Bazley's bounds for two electrons on a 4-sphere

Two electrons on the surface of a 4-sphere in ℝ⁵ have H = −½(∇₁² + ∇₂²) + V, with V = 5/r along the chord r, for unit radius. For a radius of 5 bohr the energy is E/25 hartree. E is the second level of symmetry ¹P°, whose states are functions of r times z₁ + z₂.

Bounds are rounded outwards (lower ones down, upper ones up). Gaps and other percentages come from the printed numbers.

Write the state as f(r) times the free state with orbital momenta 0 and 1. On f, H = 2 + K + V, and means ⟨…⟩ have the weight r³(4 − r²)² on [0, 2]. Here Krᵏ = ¼k(k + 8) rᵏ − k(k + 2) rᵏ⁻², so Kr² = −8 + 5r² and Kr⁴ = −24r² + 12r⁴. ⟨Krᵏ⟩ = 0 and ⟨r⟩ = 128/105 give ⟨r⁻¹⟩ = 32/35, ⟨r²⟩ = 8/5, ⟨r³⟩ = 512/231, ⟨r⁴⟩ = 16/5, ⟨r⁵⟩ = 2048/429, ⟨r⁶⟩ = 256/35, ⟨r⁷⟩ = 8192/715, ⟨r⁸⟩ = 128/7 and ⟨r⁹⟩ = 32768/1105.

K has eigenfunctions f₀ = 1, f₁ = 1 − (5/8)r² and f₂ = 1 − (3/2)r² + (7/16)r⁴, at 0, 5 and 12, and ⟨f₁²⟩ = ⟨1 − (5/4)r² + (25/64)r⁴⟩ = 1 − 2 + 5/4 = 1/4 and ⟨f₂²⟩ = ⟨1 − 3r² + (25/8)r⁴ − (21/16)r⁶ + (49/256)r⁸⟩ = 1 − 24/5 + 10 − 48/5 + 7/2 = 1/10. If P projects on the first n, Schwarz's inequality gives Bazley's V ≥ P(PV⁻¹P)⁻¹P. K plus this smaller operator is an n × n matrix with all other levels untouched, so its levels are lower bounds. V⁻¹ = r/5 needs
⟨f₀|r|f₀⟩ = ⟨r⟩ = 128/105
⟨f₀|r|f₁⟩ = ⟨r − (5/8)r³⟩ = 128/105 − 320/231 = −64/385
⟨f₁|r|f₁⟩ = ⟨r − (5/4)r³ + (25/64)r⁵⟩ = 128/105 − 640/231 + 800/429 = 224/715
⟨f₀|r|f₂⟩ = ⟨r − (3/2)r³ + (7/16)r⁵⟩ = 128/105 − 256/77 + 896/429 = −256/15015
⟨f₁|r|f₂⟩ = ⟨r − (17/8)r³ + (11/8)r⁵ − (35/128)r⁷⟩ = 128/105 − 1088/231 + 256/39 − 448/143 = −128/2145
⟨f₂|r|f₂⟩ = ⟨r − 3r³ + (25/8)r⁵ − (21/16)r⁷ + (49/256)r⁹⟩ = 128/105 − 512/77 + 6400/429 − 10752/715 + 6272/1105 = 1536/12155.
Normalized, V⁻¹ ≈ [[0.2438, −0.06649, −0.01078], [−0.06649, 0.2506, −0.07548], [−0.01078, −0.07548, 0.2527]], which is inverted before rounding.
For n = 2, inverting and adding K gives [[4.4215, 1.1730], [1.1730, 9.3012]], with second eigenvalue 6.86135 + √(2.43985² + 1.1730²) ≈ 9.569 < 12, so E − 2 ≥ 9.568.
For n = 3, inverting and adding K gives [[4.504, 1.377, 0.603], [1.377, 9.805, 1.494], [0.603, 1.494, 16.429]], with second eigenvalue 9.761 < 21, so E − 2 ≥ 9.760.

From above, ⟨1/r − (5/8)r⟩ = 32/35 − 16/21 = 16/105 and ⟨1/r − (5/4)r + (25/64)r³⟩ = 32/35 − 32/21 + 200/231 = 296/1155 give the Ritz matrix [[4.5714, 1.5238], [1.5238, 10.1255]], with second eigenvalue 7.34845 + √(2.77705² + 1.5238²) ≈ 10.516. Here are the bounds on E − 2, with gaps relative to V's shift of this level, about 4.83.
n | lower | upper | gap
2 | 9.568 | 10.517 | 20%
3 | 9.760 | 9.864 | 2.2%
4 | 9.796 | 9.837 | 0.85%
8 | 9.8207 | 9.8261 | 0.11%
16 | 9.82458 | 9.82530 | 0.015%
32 | 9.825147 | 9.825240 | 0.0019%
The last step divides the gap by 0.015/0.0019 ≈ 7.9 ≈ 2^3.0, and 96% of the rest is the lower bound's, measured from the middle of the final enclosure. Even functions miss the cusp f′(0)/f(0) = 5/3. Inner projections and Rayleigh–Ritz on 6 powers of r, odd ones included (20 ms), give 9.8252358947 ≤ E − 2 ≤ 9.8252359043. Altogether 11.8252358947 ≤ E ≤ 11.8252359043.